Weighted clusters for the spin-1/2 XY model on the square-octagon lattice, J = (1, 0.5), Δ = 0

Spins 1/2 sit on the infinite square-octagon lattice (4.8²). Its 2D cell has four sites (A1 to A4), and A4(0,−1) is A4 shifted by (0,−1) cells. Each cell's six bonds form two symmetry classes:
class 1, J₁ = 1: A1–A2, A1–A3, A2–A4, A3–A4 (making squares)
class 2, J₂ = 0.5: A1–A4(0,−1), A2–A3(1,0) (making dimers)
H = Σ J (SˣᵢSˣⱼ + SʸᵢSʸⱼ + Δ SᶻᵢSᶻⱼ) counts each bond once, with Δ = 0 and ħ = 1. Bound the ground-state energy per site, e.

Bounds are rounded outwards (lower ones down, upper ones up). Unless stated otherwise, gaps and percentages come from the printed numbers.

Let t₁, t₂ be the means of ⟨SˣSˣ + SʸSʸ⟩ over each class and z₁, z₂ those of ⟨SᶻSᶻ⟩ over each class. Then e = t₁ + 0.25 t₂. One bond splits by its total Sᶻ, with levels −0.5, 0.5, 0 in class 1; −0.25, 0.25, 0 in class 2. Term by term, e ≥ −0.5 − (1/2) × 0.25 = −0.6250.

Any state bounds e from above. These repeat a unit along the given cell vectors, perhaps with commuting or disjoint gates on top, so that interval arithmetic can evaluate them on the infinite lattice.
optimized unit | repeated by | e ≤
eight unentangled spins | (1,1) (1,−1) | −0.3125 + 10⁻⁶
eight spins with 12 commuting gates exp(−iθSᶻSᶻ), one a bond, in local axes | (1,1) (1,−1) | −0.3538
one 16-site cluster | (2,0) (0,2) | −0.3664
one 16-site cluster joined by three 4-site gates | (2,0) (0,2) | −0.3682

For Anderson's cluster bound, spread one cell's total couplings, 4 for t₁, 1 for t₂, 0 for z₁ and 0 for z₂, over the matching terms in a cluster, to make an operator W. Averaged over its symmetry copies, ⟨W⟩ = 4e in the ground state, so e ≥ λ/4 for its lowest eigenvalue λ. The weights can be tuned, and other terms added with weights that cancel over equivalent places, since neither changes that average. These are six of 44 clusters tried with tuned weights, each the best trade-off of bound and simplicity in its size range, except III, picked as a weaker contrast:
I, A1 with its three neighbours and one further site: A1, A4(0,−1), A2, A3, A4
II, A1 with its three neighbours and three further sites: A1, A4(0,−1), A2, A3, A4, A2(−1,0), A3(1,0)
III, an octagon: A1, A2, A3(1,0), A1(1,0), A4(1,−1), A3(1,−1), A2(0,−1), A4(0,−1)
IV, A1 with its three neighbours and five further sites: A1, A4(0,−1), A2, A3, A4, A2(−1,0), A3(1,0), A2(0,−1), A3(0,−1)
V, a class-2 bond with its four neighbours and six further sites: A1, A4(0,−1), A2, A3, A2(0,−1), A3(0,−1), A4, A1(0,−1), A2(−1,0), A3(1,0), A2(−1,−1), A3(1,−1)
VI, a class-2 bond with its four neighbours and eight further sites: A1, A4(0,−1), A2, A3, A2(0,−1), A3(0,−1), A4, A1(0,−1), A1(0,1), A4(0,−2), A2(−1,0), A3(1,0), A2(−1,−1), A3(1,−1)

The table has certified lower bounds on e, with the number of free weights in brackets. The gap is from a row's best bound to the best trial state's energy, relative to that energy's magnitude, 0.3682.
cluster | sites | bonds by class | equal weights | tuned weights | added pair terms | added four-site terms | gap | seconds
I | 5 | 4+1 | −0.4015 | −0.3961 (2) | −0.3946 (4) | −0.3945 (6) | 7.1% | 0.1
II | 7 | 4+3 | −0.3888 | −0.3880 (4) | −0.3872 (12) | −0.3872 (89) | 5.2% | 0.5
III | 8 | 4+4 | −0.5080 | none free | none free | none free | 38% | 0.2
IV | 9 | 6+3 | −0.3905 | −0.3841 (6) | −0.3834 (18) | not run | 4.1% | 0.6
V | 12 | 8+5 | −0.3866 | −0.3806 (4) | −0.3785 (14) | not run | 2.8% | 2
VI | 14 | 8+7 | −0.3840 | −0.3796 (6) | −0.3763 (24) | not run | 2.2% | 7
On VI, tuned weights close 28% of the gap from −0.3840 and added pair terms 21%. The 7 sites of II beat the 8 of III by 0.1208.

Number the sites of V from 1 to 12. Each row's terms share its weight evenly.
for | terms | equal weight | mean in a ground state of that W | tuned weight
t₁ | 1–3, 1–4, 2–5, 2–6 | 2 | −0.326 | 3.6
t₁ | 3–7, 4–7, 5–8, 6–8 | 2 | −0.332 | 0.4
t₂ | 1–2 | 0.2 | −0.140 | 0.6
t₂ | 3–10, 4–9, 5–12, 6–11 | 0.8 | −0.255 | 0.4
z₁ | 1–3, 1–4, 2–5, 2–6 | 0 | −0.093 | −0.9
z₁ | 3–7, 4–7, 5–8, 6–8 | 0 | −0.098 | 0.9
z₂ | 1–2 | 0 | −0.013 | −0.1
z₂ | 3–10, 4–9, 5–12, 6–11 | 0 | −0.045 | 0.1
Equal weights let t₂ be −0.255 on 3–10 but −0.140 on the equivalent 1–2. Tuning gives these two terms the weights 0.10 and 0.60, and both means become −0.204 in a mixture of the tuned W's lowest states. For total Sᶻ = 0, 1, 2, 3, 4, W's lowest levels are −1.5224, −1.5164, −1.4973, −1.3648, −1.1395, and no other sector goes below the least of them. With these rounded weights, interval Cholesky factorization proves W ≥ −1.5224, so e ≥ −0.3806.

That optimum still tells apart operators that the lattice makes equivalent. Added terms equalize the sets (a), (b) and (c) in turn, each the best of up to four tried, using five of the ten further free weights.
set | added terms | mean just before its turn | weight
(a) | SˣSˣ + SʸSʸ on 1–5, 1–6, 2–3, 2–4 | 0.181 | −0.29
(a) | SˣSˣ + SʸSʸ on 1–9, 1–10, 2–11, 2–12 | 0.182 | −0.19
(a) | SˣSˣ + SʸSʸ on 7–9, 7–10, 8–11, 8–12 | 0.203 | 0.48
(b) | SˣSˣ + SʸSʸ on 3–5, 4–6 | −0.179 | 0.04
(b) | SˣSˣ + SʸSʸ on 9–11, 10–12 | −0.307 | −0.04
(c) | Sᶻ₁Sᶻ₅, Sᶻ₁Sᶻ₆, Sᶻ₂Sᶻ₃, Sᶻ₂Sᶻ₄ | −0.004 | 0.09
(c) | Sᶻ₁Sᶻ₉, Sᶻ₁Sᶻ₁₀, Sᶻ₂Sᶻ₁₁, Sᶻ₂Sᶻ₁₂ | −0.006 | −0.35
(c) | Sᶻ₈Sᶻ₁₁, Sᶻ₈Sᶻ₁₂, Sᶻ₇Sᶻ₉, Sᶻ₇Sᶻ₁₀ | −0.003 | 0.26
The eight earlier weights are now 2.88, 1.12, 0.27, 0.73, 0, 0, 0.17, −0.17. With this rounding, W ≥ −1.5148, so e ≥ −0.3787, a gain of 0.0019. With unrounded weights, the three steps bring 49%, 41% and 10% of the gain. The table's −0.3785 comes from a separate certificate, with all 14 free weights tuned to seven decimals.

The best lower bound is the table's entry for VI with added pair terms, whose certificate isn't printed. So −0.3763 ≤ e ≤ −0.3682, which is 0.0557 to 0.0638 below the unentangled state's −0.3125. Quantum Monte Carlo on 1024 sites at temperature 1/40 gives an uncertified −0.3705 ± 0.0001, 72% of the way from the lower bound to the upper.
uncertified mean | optimum of cluster VI | best trial state | difference × coefficient in e
t₁ | −0.3283 | −0.3250 | 0.0033
t₂ | −0.1917 | −0.1728 | 0.0047
z₁ | −0.0954 | −0.0921 | 0.0000
z₂ | −0.0221 | −0.0196 | 0.0000
The last column adds up to 0.0080, which differs from cluster VI's gap of 0.0081 owing to rounding.

Retuning cluster V, without added terms, at other values of Δ gives these bounds, beside its uncertified means:
Δ | e ≥ | t₁ | t₂ | z₁ | z₂
−0.6 | −0.3312 | −0.30 | −0.26 | −0.06 | −0.02
−0.4 | −0.3449 | −0.31 | −0.24 | −0.07 | −0.02
−0.2 | −0.3613 | −0.32 | −0.23 | −0.08 | −0.03
0.2 | −0.4026 | −0.33 | −0.18 | −0.11 | −0.03
0.4 | −0.4274 | −0.34 | −0.16 | −0.12 | −0.03
0.8 | −0.4849 | −0.33 | −0.12 | −0.15 | −0.04
Used as a trial state at another Δ, the original ground state has energy e + (z₁ + 0.25 z₂)(Δ), which can't be below that row's bound. Since e ≤ −0.3682, Δ = 0.8 gives z₁ + 0.25 z₂ ≥ (−0.4849 + 0.3682)/0.8 ≥ −0.146 and Δ = −0.6 gives z₁ + 0.25 z₂ ≤ (−0.3312 + 0.3682)/(−0.6) ≤ −0.061.